Weighted Anderson clusters for the spin-(1, 3/2) Heisenberg cross-coupled ladder

Each cell n ∈ ℤ has spins aₙ and bₙ of lengths 1 and 3/2 (ħ = 1), and

H = Σₙ [aₙ·aₙ₊₁ + bₙ·bₙ₊₁ + 1.5 aₙ·bₙ + aₙ·bₙ₊₁ + bₙ·aₙ₊₁].

Bound the ground-state energy per cell, e, by sharing each coupling among its copies in a finite cluster, equally and then optimally.

Gaps come from the printed, rounded bounds.

If the translates of K add up to H, then e is at least K's lowest level. All bounds are verified and rounded outwards. On the consecutive sites a₁, b₁, a₂, b₂ (written a₁…b₂), equal shares give

K = a₁·a₂ + b₁·b₂ + (3/4) (a₁·b₁ + a₂·b₂) + a₁·b₂ + b₁·a₂.

For total spin 0, with a₁ + b₁ of length ½, 3/2 or 5/2, the matrix is [[−9/2, 0, 0], [0, −21/4, 0], [0, 0, −13/2]]. The lowest sectors of K begin at −6.5 for total spin 0 (3 multiplets), −5.5 for 1 (7), −3.5 for 2 (8) and −0.5 for 3 (6). So e ≥ −6.5.

On b₁…b₃, equal shares give

K = a₂·a₃ + (1/2) (b₁·b₂ + b₂·b₃ + b₁·a₂ + b₂·a₃) + (3/4) (a₂·b₂ + a₃·b₃) + a₂·b₃.

The lowest sectors of K begin at −5.7331 for total spin ½ (15 multiplets), −5.647 for 3/2 (24), −4.621 for 5/2 (24) and −3.112 for 7/2 (18). So e ≥ −5.734.

The lowest multiplet has ⟨b₁·b₂⟩ = −3.29 and ⟨b₂·b₃⟩ = −1.87; ⟨a₂·b₂⟩ = 1.34 and ⟨a₃·b₃⟩ = −1.00; ⟨b₁·a₂⟩ = −1.45 and ⟨b₂·a₃⟩ = −0.68. To first order, moving part of a positive coupling to a copy with a higher mean raises the level, though the joint optimum need not follow this for every copy. Optimizing and rounding gives

K = a₂·a₃ + 0.45 b₁·b₂ + 0.55 b₂·b₃ + 0.8 a₂·b₂ + 0.7 a₃·b₃ + a₂·b₃ + 0.55 b₁·a₂ + 0.45 b₂·a₃.

The lowest sectors of K begin at −5.612 for total spin ½, −5.641 for 3/2, −4.727 for 5/2 and −3.327 for 7/2. So e ≥ −5.641. This cluster's −5.639 in the table below uses the shares before rounding.

Matrix-product states of bond dimension χ give e ≤ −4.505 (χ = 2), −4.830 (χ = 4), −4.920 (χ = 8), −4.934 (χ = 16), −4.940 (χ = 32) and −4.941 (χ = 48). For 7 of the 9 clusters tried, picked by their results, the table has the lower bound with equal shares, that level's total spin, and the bound with optimized shares. A gap is the distance to −4.941 as a fraction of |e| ≈ 4.941.

cluster | spins | states | equal shares | total spin | gap | optimized | gap | time
a₁…b₂ | 4 | 144 | −6.5 | 0 | 32% | −6.5 | 32% | 0.02 s
b₁…b₃ | 5 | 576 | −5.734 | ½ | 16% | −5.639 | 14% | 0.05 s
a₁…b₃ | 6 | 1728 | −5.25001 | degenerate | 6.3% | −5.25001 | 6.3% | 0.04 s
b₁…a₄ | 6 | 1728 | −5.994 | ½ | 21% | −5.636 | 14% | 0.2 s
a₁…a₄ | 7 | 5184 | −5.541 | ½ | 12% | −5.25001 | 6.3% | 0.7 s
a₁…b₄ | 8 | 20736 | −5.416 | 0 | 9.6% | −5.25001 | 6.3% | 6 s
b₁…a₅ | 8 | 20736 | −5.548 | 0 | 12% | −5.25001 | 6.3% | 9 s

So −5.25001 ≤ e ≤ −4.941. The lower bound comes from the row a₁…b₃, whose shares are listed below. On b₁…a₄ optimizing gains 0.358. With the rest kept equal, reweighting aₙ·aₙ₊₁, bₙ·bₙ₊₁ and bₙ·aₙ₊₁ alone recovers 99% of the unrounded gain; aₙ·bₙ alone, 2% (separate gains need not add up).

On a₁…b₃, the rounded shares below, listed from left to right, prove e ≥ −5.25001. At the optimum, some state of the lowest level gives all copies of a term one mean. The means are uncertified.

term | copies' means at equal shares (averaged over several lowest states) | new shares | common mean at the optimum | trial state
aₙ·aₙ₊₁ | −0.87, −0.87 | 0.5, 0.5 | −1.200 | −1.151
bₙ·bₙ₊₁ | −2.44, −2.44 | 0.5, 0.5 | −2.700 | −2.589
aₙ·bₙ | 0.25, 1.50, 0.25 | 0.5, 0.5, 0.5 | 1.500 | 1.500
aₙ·bₙ₊₁ | −1.31, −1.63 | 0.5, 0.5 | −1.800 | −1.726
bₙ·aₙ₊₁ | −1.63, −1.31 | 0.5, 0.5 | −1.800 | −1.726

With coupling J on aₙ·aₙ₊₁, bₙ·bₙ₊₁, aₙ·bₙ₊₁ and bₙ·aₙ₊₁, the cluster b₁…b₃ has these rounded best shares. The upper bounds use χ ≤ 16.

J | equal-share bound | shares of bₙ·bₙ₊₁ | aₙ·bₙ | bₙ·aₙ₊₁ | e ≥ | e ≤
0.25 | −3.919 | 0.06, 0.19 | 1.26, 0.24 | 0.06, 0.19 | −3.887 | −3.860
0.5 | −4.148 | 0.1, 0.4 | 1.3, 0.2 | 0.1, 0.4 | −4.031 | −3.971
1.5 | −9.575 | 0.7, 0.8 | 0.5, 1 | 0.9, 0.6 | −9.546 | −8.526
2 | −13.507 | 1, 1 | 0.25, 1.25 | 1.25, 0.75 | −13.464 | −12.118